Barta and Temple with polynomials for a quadratic-plus-quartic potential in a box

(a) A particle in the interval |x| < 1, with ψ = 0 on the boundary, has H = −d²/dx² + V with V = 2x² − 4x⁴ (ħ²/2m = 1). E₀ is its lowest energy among odd states. Enclose E₀.
(b) As in (a), with V = 4x² − 4x⁴.
(c) As in (a), with V = 8x² − 4x⁴.

Bounds are rounded outwards (lower ones down, upper ones up), the second level without V is rounded down, and energy variances are rounded up. Gaps and percentages come from the rounded numbers as printed.

(a) Writing ψ = xf(|x|) makes f a radial function in 3 dimensions, with ∇²f = f″ + 2f′/x and weight x². Below, x stands for |x|.

If f > 0 inside, Barta's inequality gives E₀ ≥ inf U, where U = Hf/f.

For f = (1 − x²)(1 − 3x²/7) = 1 − 10x²/7 + 3x⁴/7, Hf = 60/7 − 46x²/7 − 48x⁴/7 + 46x⁶/7 − 12x⁸/7, and
  (7 − 3x²)(U − 60/7) = 278x²/7 − 34x⁴ + 12x⁶ = 12x²(x² − 17/12)² + 1313x²/84 ≥ 0
so E₀ ≥ 60/7 > 8.571.

For f = (1 − x²)(1 − 5x²/8 + 3x⁴/16) = 1 − 13x²/8 + 13x⁴/16 − 3x⁶/16, Hf = 39/4 − 57x²/4 + 5x⁴/8 + 65x⁶/8 − 29x⁸/8 + 3x¹⁰/4, and
  (1 − x)(1 + x)(16 − 10x² + 3x⁴)(U − 39/4) = 51x²/2 − 467x⁴/4 + 637x⁶/4 − 58x⁸ + 12x¹⁰ = x²(x² − 1/2)²[12(x² − 23/12)² + 301/6] + 16x²(x² − 11/32)² + 3x²/64 ≥ 0
so E₀ ≥ 39/4 = 9.75.

Without V the second level of this sector is 4π² > 39. As
  V + 2 = 2 + 2x² − 4x⁴ = (1 − x²)(2 + 4x²) ≥ 0
H's second level is E₁ ≥ 39 − 2 = 37 = ρ. If E₁ ≥ ρ, then (H − E₀)(H − ρ) ≥ 0, so a state of mean energy η < ρ and variance σ² gives Temple's bounds η − σ²/(ρ − η) ≤ E₀ ≤ η.

For f = 1 − 3x²/2 + x⁴/2, (H − 10)f = −1 + 7x² − 12x⁴ + 7x⁶ − 2x⁸. Averaging over the normalized measure, ⟨xⁿ⟩ = 3/(n + 3). Then
  ‖f‖² = ⟨1 − 3x² + 13x⁴/4 − 3x⁶/2 + x⁸/4⟩ = 1 − 9/5 + 39/28 − 1/2 + 3/44 = 62/385
  (f, (H − 10)f) = ⟨−1 + 17x²/2 − 23x⁴ + 57x⁶/2 − 37x⁸/2 + 13x¹⁰/2 − x¹²⟩ = −1 + 51/10 − 69/7 + 19/2 − 111/22 + 3/2 − 1/5 = −1/385
  ‖(H − 10)f‖² = ⟨1 − 14x² + 73x⁴ − 182x⁶ + 246x⁸ − 196x¹⁰ + 97x¹² − 28x¹⁴ + 4x¹⁶⟩ = 1 − 42/5 + 219/7 − 182/3 + 738/11 − 588/13 + 97/5 − 84/17 + 12/19 = 164497/969969
so η = 10 + (−1/385)/(62/385) = 619/62 and σ² = (164497/969969)/(62/385) − (1/62)² < 1.06. Thus E₀ ≥ 619/62 − 1.06/(37 − 619/62) > 9.944.

So 9.944 ≤ E₀ ≤ 9.984, a gap of 0.41% of the kinetic energy (9.87). Numerically (uncertified) E₀ ≈ 9.9778. On the same scale the lower bounds 8.571, 9.750 and 9.944 miss it by 14%, 2.3% and 0.34%, and the upper by 0.063%.

(b) For f = (1 − x²)(1 − 3x²/7) = 1 − 10x²/7 + 3x⁴/7, Hf = 60/7 − 32x²/7 − 68x⁴/7 + 52x⁶/7 − 12x⁸/7, and
  (7 − 3x²)(U − 60/7) = 376x²/7 − 40x⁴ + 12x⁶ = 12x²(x² − 5/3)² + 428x²/21 ≥ 0
so E₀ ≥ 60/7 > 8.571.

For f = (1 − x²)(1 − 18x²/25 + 13x⁴/50) = 1 − 43x²/25 + 49x⁴/50 − 13x⁶/50, Hf = 258/25 − 78x²/5 + x⁴/25 + 54x⁶/5 − 124x⁸/25 + 26x¹⁰/25, and
  (1 − x)(1 + x)(50 − 36x² + 13x⁴)(U − 51/5) = 6 + 486x²/5 − 2489x⁴/5 + 3363x⁶/5 − 248x⁸ + 52x¹⁰ = x²(x² − 1/2)²[52(x² − 49/26)² + 18129/65] + (74/5)(x² − 187/296)² + 551/5920 ≥ 0
so E₀ ≥ 51/5 = 10.2.

As
  V = 4x² − 4x⁴ = 4x²(1 − x²) ≥ 0
H's second level is E₁ ≥ 39 = ρ.

For f = 1 − 3x²/2 + x⁴/2, (H − 11)f = −2 + 21x²/2 − 31x⁴/2 + 8x⁶ − 2x⁸. Averaging over the normalized measure, ⟨xⁿ⟩ = 3/(n + 3). Then
  ‖f‖² = ⟨1 − 3x² + 13x⁴/4 − 3x⁶/2 + x⁸/4⟩ = 1 − 9/5 + 39/28 − 1/2 + 3/44 = 62/385
  (f, (H − 11)f) = ⟨−2 + 27x²/2 − 129x⁴/4 + 73x⁶/2 − 87x⁸/4 + 7x¹⁰ − x¹²⟩ = −2 + 81/10 − 387/28 + 73/6 − 261/44 + 21/13 − 1/5 = −1069/15015
  ‖(H − 11)f‖² = ⟨4 − 42x² + 689x⁴/4 − 715x⁶/2 + 1665x⁸/4 − 290x¹⁰ + 126x¹² − 32x¹⁴ + 4x¹⁶⟩ = 4 − 126/5 + 2067/28 − 715/6 + 4995/44 − 870/13 + 126/5 − 96/17 + 12/19 = 231757/969969
so η = 11 + (−1069/15015)/(62/385) = 25529/2418 and σ² = (231757/969969)/(62/385) − (1069/2418)² < 1.29. Thus E₀ ≥ 25529/2418 − 1.29/(39 − 25529/2418) > 10.512.

So 10.512 ≤ E₀ ≤ 10.558, a gap of 0.47% of the kinetic energy (9.87). Numerically (uncertified) E₀ ≈ 10.5417. On the same scale the lower bounds 8.571, 10.200 and 10.512 miss it by 20%, 3.5% and 0.30%, and the upper by 0.17%.

(c) For f = (1 − x²)(1 − 3x²/7) = 1 − 10x²/7 + 3x⁴/7, Hf = 60/7 − 4x²/7 − 108x⁴/7 + 64x⁶/7 − 12x⁸/7, and
  (7 − 3x²)(U − 60/7) = 572x²/7 − 52x⁴ + 12x⁶ = 12x²(x² − 13/6)² + 533x²/21 ≥ 0
so E₀ ≥ 60/7 > 8.571.

For f = (1 − x²)(1 − 13x²/15 + 11x⁴/30) = 1 − 28x²/15 + 37x⁴/30 − 11x⁶/30, Hf = 56/5 − 50x²/3 − 53x⁴/15 + 52x⁶/3 − 118x⁸/15 + 22x¹⁰/15, and
  (1 − x)(1 + x)(30 − 26x² + 11x⁴)(U − 56/5) = 636x²/5 − 2602x⁴/5 + 3216x⁶/5 − 236x⁸ + 44x¹⁰ = x²(x² − 1/2)²[(1 − x²)(148 − 44x²) + 136/3] + (3703/15)x²(x² − 13/23)² ≥ 0
so E₀ ≥ 56/5 = 11.2.

As
  V = 8x² − 4x⁴ = x²(8 − 4x²) ≥ 0
H's second level is E₁ ≥ 39 = ρ.

For f = 1 − 3x²/2 + x⁴/2, (H − 12)f = −3 + 16x² − 22x⁴ + 10x⁶ − 2x⁸. Averaging over the normalized measure, ⟨xⁿ⟩ = 3/(n + 3). Then
  ‖f‖² = ⟨1 − 3x² + 13x⁴/4 − 3x⁶/2 + x⁸/4⟩ = 1 − 9/5 + 39/28 − 1/2 + 3/44 = 62/385
  (f, (H − 12)f) = ⟨−3 + 41x²/2 − 95x⁴/2 + 51x⁶ − 28x⁸ + 8x¹⁰ − x¹²⟩ = −3 + 123/10 − 285/14 + 17 − 84/11 + 24/13 − 1/5 = −237/5005
  ‖(H − 12)f‖² = ⟨9 − 96x² + 388x⁴ − 764x⁶ + 816x⁸ − 504x¹⁰ + 188x¹² − 40x¹⁴ + 4x¹⁶⟩ = 9 − 288/5 + 1164/7 − 764/3 + 2448/11 − 1512/13 + 188/5 − 120/17 + 12/19 = 416665/969969
so η = 12 + (−237/5005)/(62/385) = 9435/806 and σ² = (416665/969969)/(62/385) − (237/806)² < 2.59. Thus E₀ ≥ 9435/806 − 2.59/(39 − 9435/806) > 11.611.

So 11.611 ≤ E₀ ≤ 11.706, a gap of 0.96% of the kinetic energy (9.90). Numerically (uncertified) E₀ ≈ 11.6428. On the same scale the lower bounds 8.571, 11.200 and 11.611 miss it by 31%, 4.5% and 0.32%, and the upper by 0.64%.